Two-dimensional LiH³⁺ at a bond length of 0.2 in a trap: finding a lower bound with a short, complete proof

An electron moves in the xz plane around two fixed nuclei on the z axis: A, of charge 3, at z = −0.1, and B, of charge 1, at z = 0.1. Its distances are a from A, b from B and r from the origin. A harmonic trap of frequency 8 is centred on the origin. E is the ground-state energy. In atomic units, without the constant Coulomb energy between A and B,
  H = −∇²/2 + V, with V = −3/a − 1/b + 32r².
A large variational calculation gives E ≈ −22.6394 (computed). The task is to prove a lower bound without a basis set.

Use the elliptic coordinates λ = 5(a + b) and μ = 5(a − b), and let p = λ² − μ², so that λ ≥ 1, −1 ≤ μ ≤ 1 and V = 8(−1 + λ² + μ²)/25 − 40λ/p + 20μ/p. The lowest state is unique and has no nodes, so it is a function of λ and μ. With Δ = ∇²,
  |∇λ|² = 100(λ² − 1)/p, |∇μ|² = 100(1 − μ²)/p, ∇λ·∇μ = 0, Δλ = 100λ/p, Δμ = −100μ/p.

The local energy of φ = exp(−S) is
  W = Hφ/φ = V + ΔS/2 − |∇S|²/2.
For any state ψ of this form, integration by parts gives ⟨ψ|H − W|ψ⟩ = ∫|∇ψ − ψ∇φ/φ|²/2 ≥ 0, so E ≥ inf W (Barta's inequality). Here S must be finite inside the region. It may have cusps, but no kink across a line, which would add a delta function to W. To be checked by hand, the proof must be short, so allow at most 20 terms in the numerator of W minus a constant, as one fraction in λ and μ. Limits are for ε → 0⁺. Proved bounds are rounded outwards.

A beam search adds simple terms to S one at a time, within that limit, with constants sized from the variational calculation. At each step it keeps up to three forms of S, judged by their gap to the computed E and the length of the numerator, and in all it tries about 70. The steps below retrace the start of the winning form, and show in hindsight that all but the last fall short of the final bound. Each new term is compared with others that are picked afterwards, from those that do clearly worse, or from the best few of those that are too long for the search.

Start with S = αλ + βμ, for which
  W = −50α²(λ² − 1)/p − 50β²(1 − μ²)/p + 8(−1 + λ² + μ²)/25 + 10(5α − 4)λ/p + 10(2 − 5β)μ/p.
A search over simple configurations finds a few that bound inf W from above.
  At λ = 1, μ = 1 − ε (at B), εW tends to C₁ = 25α − 25β − 10, which must not be negative.
  At λ = 1 + ε, μ = −1 (at A), εW tends to C₂ = 25α + 25β − 30, which must not be negative.
  At λ = 2, μ = 1 (on the axis, 0.10 from B), W is W₁ = −50α² + 100α/3 − 50β/3 − 468/25.
So inf W ≤ W₁ + C₁/2 + 7C₂/6 = −50α² + 75α − 1468/25 = −6119/200 − 25(4α − 3)²/8. Whatever the coefficients, that is at most −30.5.

Some candidates for a term γf, with all the coefficients optimized (computed):
  f | terms in the numerator | best γ | inf W
  1/(4 − μ) | 24 | −5.0 | −24.0
  λμ⁴ | 15 | −0.021 | −26.9
  μ² | 8 | −0.068 | −24.6
The winning form has f = μ², for which Δf = 200(1 − 2μ²)/p, so that S = αλ + βμ + γμ² and
  W = 100γ(1 − μ²)/p − 50α²(λ² − 1)/p + 8(−1 + λ² + μ²)/25 + 10(5α − 4)λ/p + 10(2 − 5β)μ/p − 100γμ²/p − 50(1 − μ²)(β + 2γμ)²/p.
A search over simple configurations finds a few that bound inf W from above.
  At λ = 1 + ε, μ = 1 (at B), εW tends to C₁ = 25α − 25β − 50γ − 10, which must not be negative.
  At λ = 1.5, μ = −0.5 (0.10 from A), W is W₁ = −125α²/4 − 75β²/4 + 75βγ/2 − 75γ²/4 + 75α/2 + 25β/2 + 25γ − 863/25.
  At λ = 1.5, μ = −1 (on the axis, 0.050 from A), W is W₂ = −50α² + 60α + 40β − 80γ − 1582/25.
So inf W ≤ 3W₁/4 + W₂/4 + 29C₁/120 = −575α²/16 − 225β²/16 + 225βγ/8 − 225γ²/16 + 295α/6 + 40β/3 − 40γ/3 − 6619/150, which is concave. Whatever the coefficients, that is at most −24.1.

Some candidates for a term δf, with all the coefficients optimized (computed):
  f | terms in the numerator | best δ | inf W
  λμ | 12 | no gain (meaning under about 1% of what is left to gain)
  ln(1 + λ + μ) | 26 | −0.046 | −24.20
  ln(1 + λ²μ²) | 28 | −0.010 | −24.38
  1/λ | 12 | 0.026 | −24.14
  μ²/λ | 17 | 0.017 | −24.49
  μ⁴ | 11 | 0.0064 | −24.39
  μ⁵ | 13 | −0.0053 | −24.17
Another candidate within the limit, ln(10 + λ²), does better at this step. But the winning form has f = 1/λ, for which Δf = 100(1/λ − 2/λ³)/p, so that S = αλ + βμ + γμ² + δ/λ and
  W = 100δ(λ² − 1)/(λ³p) − 50δ/(λp) + 100γ(1 − μ²)/p + 8(−1 + λ² + μ²)/25 + 10(5α − 4)λ/p + 10(2 − 5β)μ/p − 100γμ²/p − 50(α − δ/λ²)²(λ² − 1)/p − 50(1 − μ²)(β + 2γμ)²/p.
A search over simple configurations finds a few that bound inf W from above.
  At λ = 1, μ = 1 − ε (at B), εW tends to C₁ = 25α − 25β − 50γ − 25δ − 10, which must not be negative.
  At λ = 1, μ = −2/3 (between A and B, 0.033 from A), W is W₁ = −50β² + 400βγ/3 − 800γ²/9 + 90α + 60β + 20γ − 90δ − 21568/225.
  At λ = 2, μ = −1 (on the axis, 0.10 from A), W is W₂ = −50α² + 25αδ − 25δ²/8 + 100α/3 + 50β/3 − 100γ/3 + 25δ/6 − 2404/75.
  At λ = 1.5, μ = −2/3 (0.083 from A), W is W₃ = −450α²/13 + 400αδ/13 − 200β²/13 + 1600βγ/39 − 3200γ²/117 − 800δ²/117 + 540α/13 + 240β/13 + 80γ/13 + 80δ/39 − 117214/2925.
  At λ = 2, μ = −0.5 (0.15 from A), W is W₄ = −40α² + 20αδ − 10β² + 20βγ − 10γ² − 5δ²/2 + 80α/3 + 20β/3 + 40γ/3 + 10δ/3 − 574/25.
So inf W ≤ 13W₁/100 + 31W₂/100 + 39W₃/100 + 17W₄/100 + 8C₁/27 = −179α²/5 + 463αδ/20 − 71β²/5 + 551βγ/15 − 2153γ²/90 − 1949δ²/480 + 13547α/270 + 3751β/270 − 2414γ/135 − 3553δ/216 − 151513/3375, which is concave. Whatever the coefficients, that is at most −23.86.

Some candidates for a term ηf, with all the coefficients optimized (computed):
  f | terms in the numerator | best η | inf W
  μ⁶ | 18 | 0.0024 | −24.02
  μ⁴ | 15 | 0.0061 | −23.91
  λμ³ | 22 | −0.0061 | −23.78
  1/λ² | 14 | −0.044 | −23.86
  μ⁵ | 17 | −0.0051 | −23.69
  ln(2 + λ²) | 24 | −0.17 | −23.59
The winning form has f = μ⁵, for which Δf = 500(4μ³ − 5μ⁵)/p, so that S = αλ + βμ + γμ² + δ/λ + ημ⁵.
The winning form has one more term, 1/λ², which raises inf W to about −23.41 (computed). But no short proof is found beyond this step, so stop here.
This step's optimum has α ≈ 0.696, β ≈ 0.426, γ ≈ −0.0660, δ ≈ 0.0279 and η ≈ −0.00513. To leave room to round the coefficients, aim for E ≥ −23.8. The best bound proved along the way is E ≥ −23.5, with S = 359λ/500 + 107μ/250 − 33μ²/500 + 33/(250λ) − 3μ⁵/500 − 11/(250λ²), but its proof is not short enough to check by hand.

Round the coefficients to fractions one at a time, optimizing the rest again. Repeat with larger denominators, and keep the shortest proof found. With S = 0.7λ + 0.4225μ − 0.0675μ² + 0.03/λ − 0.005μ⁵,
  p(V + 23.8) = −40λ + 23.48λ² + 0.32λ⁴ + 20μ − 23.48μ² − 0.32μ⁴
  pΔS/2 = −3/λ³ + 1.5/λ + 35λ − 6.75 − 21.125μ + 13.5μ² − 5μ³ + 6.25μ⁵
  p|∇S|²/2 = 50(0.7 − 0.03/λ²)²(λ² − 1) + 50(1 − μ²)(0.4225 − 0.135μ − 0.025μ⁴)²
The variables separate, as p(W + 23.8) = F + G with
  F = 0.045/λ⁴ − 3/λ³ − 2.145/λ² + 1.5/λ + 26.6 − 5λ − 1.02λ² + 0.32λ⁴
  G = −6.75 − 1.125μ − 9.98μ² − 5μ³ − 0.32μ⁴ + 6.25μ⁵ − 50(1 − μ²)(0.4225 − 0.135μ − 0.025μ⁴)²
Numerically, F is lowest near λ = 1.00, at 17.300, and G near μ = −0.49, at −17.221. As p > 0, it is enough to prove F ≥ 17.26 and G ≥ −17.26.
Clearing the denominators of F,
  N = 200λ⁴(F − 17.26) = 9 − 600λ − 429λ² + 300λ³ + 1868λ⁴ − 1000λ⁵ − 204λ⁶ + 64λ⁸
Put λ = 1 + w, with w ≥ 0. Then
  N = 8 + 1202w + 411w² − 2724w³ − 1712w⁴ + 1360w⁵ + 1588w⁶ + 512w⁷ + 64w⁸
Rounding each coefficient down gives N ≥ Q, where
  Q = 8 + 1200w + 411w² − 2730w³ − 1720w⁴ + 1360w⁵ + 1580w⁶ + 512w⁷ + 64w⁸
    Its terms come closest to cancelling near w = 0.82, so try simple squares, including some that are small there, and choose among them by linear programming:
    = w(2 − 3w²)²(260 + 157w + 56w²) + 2w(1 − w)²(65 + 77w³) + 8 + 30w + 43w² + 36w³ + 10w⁴ + 13w⁶ + 8w⁷ + 64w⁸
Clearing the denominators of G,
  M = 3200(17.26 + G) = 5071 + 14652μ − 6291μ² − 34252μ³ + 5272μ⁴ + 18920μ⁵ − 3380μ⁶ + 1080μ⁷ − 100μ⁸ + 100μ¹⁰
Put μ = 2v − 1, with 0 ≤ v ≤ 1. Then
  M = 272 + 51260v − 531132v² + 1862880v³ − 2621248v⁴ + 1352960v⁵ + 464640v⁶ − 1295360v⁷ + 1126400v⁸ − 512000v⁹ + 102400v¹⁰
    = 20000v(1 − 5v + 4v²)²(1 − v) + 15(1 + 140v + 40v⁶)(4 − 19v + 15v²)² + (1 − v)³(60 + 1650v² + 11451v⁵ + 382743v⁶ + 242036v⁷)/3 + 243v²(1 − v³) + 2v³(1 − v)⁶(4500 + 71891v)/3 + 12 + 2399v⁴/3 + 109v⁹ + 454v¹⁰/3
In the final forms, every term is a product of squares and of factors that are nonnegative in the allowed ranges, so W ≥ −23.8 everywhere, and E ≥ −23.8.